Sturmian bounds for H₅⁴⁺ as a piece of the body-centred cubic lattice

Nuclei 1–5, each of charge 1, are fixed at (0,0,0), (0,0,2), (1,1,1), (1,1,3) and (2,2,4), in units of 1.2/√3. An electron in ℝ³, at distances r₁, …, r₅ from them, has H = −½Δ − 1/r₁ − … − 1/r₅ in atomic units. We enclose its ground energy E.

Bounds are rounded outwards (lower ones down, upper ones up), and the ratios Mv/v up for E's lower bound and down for its upper one. Gaps and percentages of −E come from the printed bounds.

The point group is Cs, and no two sites are equivalent. The table gives the distances Rᵢⱼ, the potential of the other charges Zⱼ, and ⟨H⟩ (rounded up) in each nucleus's own 1s orbital. Distances, overlaps and matrices are shown rounded, but used unrounded.
site | to 1 | to 2 | to 3 | to 4 | to 5 | Σ Zⱼ/Rᵢⱼ | 1s energy
1 | 0 | 1.39 | 1.2 | 2.30 | 3.39 | 2.28 | −2.49
2 | 1.39 | 0 | 1.2 | 1.2 | 2.4 | 2.81 | −2.85
3 | 1.2 | 1.2 | 0 | 1.39 | 2.30 | 2.82 | −2.86
4 | 2.30 | 1.2 | 1.39 | 0 | 1.2 | 2.82 | −2.86
5 | 3.39 | 2.4 | 2.30 | 1.2 | 0 | 1.98 | −2.28
Site 3 gives E ≤ −2.86, and merging all 5 units of charge gives E ≥ −12.5.

In the inner product of −½Δ + k²/2, k/rᵢ = Σₙ Pᵢₙ/n, where Pᵢₙ projects on the n² Sturmians of shell n about site i (hydrogen orbitals, all with exponent k). So H ≥ −k²/2 exactly when K = Σ ZᵢPᵢₙ/n is at most k (Birman–Schwinger). Past shell N, replacing 1/n by 1/(N+1) raises K and gives a lower bound on E, while replacing it by 0 gives an upper bound. As Σₙ Pᵢₙ = 1, either leaves a finite matrix.

For N = 1, K ≤ 2.5 + ½Σ ZᵢPᵢ₁, and that sum's nonzero eigenvalues are those of Mᵢⱼ = S(Rᵢⱼ)Zⱼ, with the overlap S(R) = (1+kR)e^(−kR). For a positive v, the top one lies between the least and greatest (Mv)ᵢ/vᵢ (Collatz–Wielandt). At k = 3.2, S(1.2) = 0.104, S(1.39) = 0.064, S(2.30) = 0.0054, S(2.4) = 0.0040 and the rest are under 0.0005. Here are M and a v:
M | 1 | 2 | 3 | 4 | 5 | v | Mv/v
1 | 1 | 0.064 | 0.104 | 0.005 | <0.001 | 1 | 1.175
2 | 0.064 | 1 | 0.104 | 0.104 | 0.004 | 1 | 1.277
3 | 0.104 | 0.104 | 1 | 0.064 | 0.005 | 1 | 1.278
4 | 0.005 | 0.104 | 0.064 | 1 | 0.104 | 1 | 1.278
5 | <0.001 | 0.004 | 0.005 | 0.104 | 1 | 1 | 1.114
So K ≤ 2.5 + 1.278/2 ≤ 3.2, and E ≥ −5.12.
For the upper bound, K ≥ Σ ZᵢPᵢ₁. At k = 1.85, S(1.2) = 0.350, S(1.39) = 0.275, S(2.30) = 0.075, S(2.4) = 0.064 and S(3.39) = 0.014. Here are M and a v:
M | 1 | 2 | 3 | 4 | 5 | v | Mv/v
1 | 1 | 0.275 | 0.350 | 0.075 | 0.014 | 3 | 1.941
2 | 0.275 | 1 | 0.350 | 0.350 | 0.064 | 4 | 1.937
3 | 0.350 | 0.350 | 1 | 0.275 | 0.075 | 4 | 1.923
4 | 0.075 | 0.350 | 0.275 | 1 | 0.350 | 4 | 1.855
5 | 0.014 | 0.064 | 0.075 | 0.350 | 1 | 2 | 1.997
So K reaches 1.855 ≥ 1.85, and E ≤ −1.71125.

More shells, with k tuned, give these bounds in interval arithmetic. Only functions invariant under Cs are needed, as the ground state is positive.
N | functions | tail 5/(N+1) | lower | upper | gap/(−E) | time
1 | 5 | 5/2 | −4.90 | −1.77 | 90% | 20 ms
2 | 20 | 5/3 | −3.76 | −2.66 | 32% | 20 ms
3 | 50 | 5/4 | −3.56 | −3.16 | 12% | 20 ms
4 | 100 | 1 | −3.51 | −3.36 | 4.3% | 30 ms
6 | 280 | 5/7 | −3.481 | −3.452 | 0.84% | 60 ms
8 | 600 | 5/9 | −3.476 | −3.464 | 0.35% | 0.3 s
12 | 1820 | 5/13 | −3.4733 | −3.4696 | 0.11% | 3.1 s
From N = 8 to 12 the gap falls like N^−2.9. The upper bound passes site 3's −2.86 by N = 3. An uncertified Ritz calculation in 251 Gaussians gives −3.4719.

A cut only misprices the weight beyond it. Here, uncertified, are the N = 12 trial state's weights ⟨Pᵢₙ⟩ in percent, the Gaussians' ⟨1/rᵢ⟩ = −∂E/∂Zᵢ, and the same derivative of the N = 2 lower bound.
site | n=1 | 2 | 3 | 4 | 5 | 6 | n>6 | ⟨1/rᵢ⟩ | at N=2
1 | 12.3 | 29.2 | 34.3 | 15.9 | 4.3 | 1.5 | 2.5 | 0.756 | 0.982
2 | 38.5 | 41.7 | 15.8 | 1.9 | 0.8 | 0.4 | 0.9 | 1.13 | 1.31
3 | 38.0 | 40.6 | 16.7 | 2.4 | 0.9 | 0.4 | 1.0 | 1.12 | 1.30
4 | 31.1 | 35.7 | 24.2 | 5.9 | 1.5 | 0.5 | 1.1 | 1.02 | 1.14
5 | 3.2 | 12.2 | 27.1 | 29.7 | 16.4 | 5.6 | 5.8 | 0.530 | 0.745
So ⟨−½Δ⟩ ≈ −3.472 + 0.756 + 1.13 + 1.12 + 1.02 + 0.530 ≈ 1.1. Cutting only some sites from 8 shells to 2 drops the lower bound from −3.476 to −3.615 for {5} (4.0% of −E), −3.534 for {1} (1.7%), −3.498 for {4} (0.63%), −3.489 for {3} (0.37%) and −3.488 for {2} (0.35%).

Changing the charge of {1}, at N = 8:
charge | E
0.25 | [−2.9780, −2.9696]
0.5 | [−3.1315, −3.1223]
0.75 | [−3.2960, −3.2862]
1 | [−3.476, −3.464]
1.25 | [−3.678, −3.664]
1.5 | [−3.916, −3.894]
E is concave in it, with slope −⟨1/r₁⟩. So the chords from 1 to 0.75 and 1.25 prove 0.67 ≤ ⟨1/r₁⟩ ≤ 0.856.